Blume–Capel model on the trillium lattice, with J₁, J₂, J₃ and D

The infinite trillium lattice has sites (2,1,−1), (0,0,0), (−1,2,1), (1,−1,2), repeated with periods (4,0,0), (0,4,0) and (0,0,4), with metric R² = x² + y² + z². Each site has a spin S = 0 or ±1, and H = Σ J SᵢSⱼ + Σ D Sᵢ², counting each pair once, with couplings labelled by symmetry class.

class | R² | example | pairs per site
1 | 6 | (2,1,−1) to (0,0,0) | 3
2 | 14 | (0,0,0) to (3,2,1) | 6
3 | 16 | (0,0,0) to (4,0,0) | 3

Bound the ground-state energy per site, E₀, for (J₁, J₂, J₃, D) = (−3, 1, 1, 1), (−20, 9, −11, 1), (5, 1, 4, −1) and (4, 2, −1, −2).

With spatial averages Q = ⟨S²⟩ and C = ⟨SᵢSⱼ⟩, the energy per site is E = 3J₁C₁ + 6J₂C₂ + 3J₃C₃ + DQ. An inequality that holds in every state of a small cluster can be averaged over all the cluster's symmetry images. That makes it a linear constraint on these moments in any configuration, periodic or not. Below, a, b, c, … are the values on a cluster's sites, in order, and brackets give the classes of their pairs. Each step adds a constraint that the last optimum violates, and minimizes E again. The steps were picked from a wider search, with the final certificate known.

For (−3, 1, 1, 1), E = Q − 9C₁ + 6C₂ + 3C₃. Term by term, E ≥ −18 at the moments (Q, C₁, C₂, C₃) = (0, 1, −1, −1).
On the pair a (2,1,−1), b (0,0,0) [in class 1], the integer N = a−b has ⟨N⟩ = 0 and ⟨N²⟩ = 2Q − 2C₁, so N(N−1) ≥ 0 gives L₁ = Q − C₁ ≥ 0. It was −1 at the last optimum; now linear programming gives E ≥ −17 at (1, 1, −1, −1).
On the triangle a (2,1,−1), b (0,0,0), c (−1,2,1) [ab, bc in class 1; ac in 2], (2b−a−c)(2b−a−c−1) ≥ 0 gives L₂ = 3Q − 4C₁ + C₂ ≥ 0. It was −2; now E ≥ −25/2 at (1, 1/2, −1, −1).
On (2,1,−1), (0,0,0), (4,0,0) [ab, ac in 1; bc in 3], −ab − ac + bc ≥ −1 in all 3³ states, so L₃ = 1 − 2C₁ + C₃ ≥ 0. It was −1; now E ≥ −19/2 at (1, 1/2, −1, 0).
On (1,3,−2), (0,0,0), (3,2,1) [all pairs in class 2], ab + ac + bc ≥ −1 in all 3³ states, so L₄ = 1 + 3C₂ ≥ 0. It was −2; now E ≥ −6 at (1, 2/3, −1/3, 1/3).
On the tetrahedron a (2,1,−1), b (0,0,0), c (−1,2,1), d (1,−1,2), add these lines, whose means follow the arrows:
  2b² + a² + c² + d² → 5Q
  −3(ab + bc + bd) → −9C₁
  2(ac + ad + cd) → 6C₂
Over 3⁴ states the least sum is 0, so L₅ = 5Q − 9C₁ + 6C₂ ≥ 0. It was −3; now E ≥ −5 at (1, 1/3, −1/3, −1/3).
The certificate is E + 5 = 3L₃ + (4/3)L₄ + (1/3)L₅ + (2/3)(1 − Q), in which no term is negative. From above, a search of periodic cells suggests S = −1 where y + z ≡ 0, 1, 7 mod 8; otherwise S = +1 (8-site cell). Per cell SᵢSⱼ sums to 8 over 24, −16 over 48 and −8 over 24 pairs, which matches the optimum, so E₀ = −5.
Relative to the ordering energy (a uniformly random configuration’s energy minus this one’s), 2/3 + 5 = 17/3, the gap went 229%, 212%, 132%, 79%, 18%, 0, and dropping one constraint reopens it to 35% (L₃), 35% (L₄) or 18% (L₅). For general couplings the multipliers are 3J₃ on L₃, (2J₁ + 6J₂ + 4J₃)/3 on L₄, (−J₁ − 2J₃)/3 on L₅ and (−5J₁ − 10J₃ − 3D)/3 on (1 − Q). Varying J₃ alone, the proof holds for 0 ≤ J₃ ≤ 6/5.

For (−20, 9, −11, 1), E = Q − 60C₁ + 54C₂ − 33C₃. With L₁ to L₅, E ≥ −70 at (1, 1/3, −1/3, 1).
On (0,0,0), (4,0,0), (3,2,1) [bc in 1; ac in 2; ab in 3], −ab + ac − bc ≥ −1 in all 3³ states, so L₆ = 1 − C₁ + C₂ − C₃ ≥ 0. It was −2/3; now E ≥ −48 at (1, 1/3, −1/3, 1/3).
On a (2,1,−1), b (0,0,0), c (4,0,0), d (3,−2,1), e (1,−1,2), f (2,1,3), add:
  2b² → 2Q
  ac − (cd + de + ef) − 2(ab + be) → −6C₁
  2(bd + bf) + ae + ce + df − (ad + cf) → 5C₂
  −af − 2bc → −3C₃
Over 3⁶ states the least sum is −2, so L₇ = 2 + 2Q − 6C₁ + 5C₂ − 3C₃ ≥ 0. It was −2/3; now E ≥ −42 at (1, 1/9, −1/3, 5/9).
The certificate is E + 42 = L₄ + 6L₆ + 9L₇ + 17(1 − Q). Take S = −1 where z ≡ 0, 1, 2 mod 6; otherwise S = +1 (12-site cell). Per cell SᵢSⱼ sums to 4 over 36, −24 over 72 and 20 over 36 pairs, which matches the optimum, so E₀ = −42.
Relative to the ordering energy, 2/3 + 42 = 128/3, the gap went 66%, 14%, 0, and dropping one constraint reopens it to 4.7% (L₄), 3.1% (L₆) or 14% (L₇). As C₃ = 5/9 + (1/9)L₄ − 2L₆ + (1/3)L₇ + (2/3)(1 − Q), any configuration within ε of E₀ has 5/9 − (1/3)ε ≤ C₃ ≤ 5/9 + (1/9)ε.

For (5, 1, 4, −1), E = −Q + 15C₁ + 6C₂ + 12C₃. With L₁ to L₇, E ≥ −30 at (1, −1, −1/3, −1).
On the sites of L₃, ab + ac + bc ≥ −1 in all 3³ states, so L₈ = 1 + 2C₁ + C₃ ≥ 0. It was −2; now E ≥ −15 at (1, 0, −1/3, −1).
On (0,0,0), (4,0,0), (2,1,3) [ac, bc in 2; ab in 3], ab + ac + bc ≥ −1 in all 3³ states, so L₉ = 1 + 2C₂ + C₃ ≥ 0. It was −2/3; now E ≥ −13 at (1, 0, 0, −1).
The certificate is E + 13 = (15/2)L₈ + 3L₉ + (1 − Q) + (3/2)(1 + C₃). Take S = −1 where x + y + z ≡ 0, 2 mod 8; otherwise S = +1 (8-site cell). Per cell SᵢSⱼ sums to 0 over 24, 0 over 48 and −24 over 24 pairs, which matches the optimum, so E₀ = −13.
Relative to the ordering energy, −2/3 + 13 = 37/3, the gap went 138%, 16%, 0, and dropping one constraint reopens it to 122% (L₈) or 16% (L₉). The simpler choice of S = 0 everywhere has moments (0, 0, 0, 0), so the certificate's nonzero terms are L₈ = 1, L₉ = 1, 1 − Q = 1 and 1 + C₃ = 1, and it lies (15/2)·1 + 3·1 + 1 + (3/2)·1 = 13 above the lower bound.

For (4, 2, −1, −2), E = −2Q + 12C₁ + 12C₂ − 3C₃. With L₁ to L₉, E ≥ −21 at (1, −1, −1/3, 1).
On (−2,1,−1), (0,0,0), (−1,2,1) [all pairs in class 1], ab + ac + bc ≥ −1 in all 3³ states, so L₁₀ = 1 + 3C₁ ≥ 0. It was −2; now E ≥ −13 at (1, −1/3, −1/3, 1).
The certificate is E + 13 = 4L₄ + 4L₁₀ + 2(1 − Q) + 3(1 − C₃). Take S = −1 where x ≡ 1 mod 2; otherwise S = +1 (4-site cell). Per cell SᵢSⱼ sums to −4 over 12, −8 over 24 and 12 over 12 pairs, which matches the optimum, so E₀ = −13.
Relative to the ordering energy, −4/3 + 13 = 35/3, the gap went 69%, 0, and dropping one constraint reopens it to 34% (L₄) or 69% (L₁₀). For general couplings the multipliers are 2J₂ on L₄, J₁ on L₁₀, −D on (1 − Q) and −3J₃ on (1 − C₃). Varying J₂ alone, the proof holds for J₂ ≥ 0.

The searches whose results were kept took 0.2 s, with candidate clusters and inequalities already listed.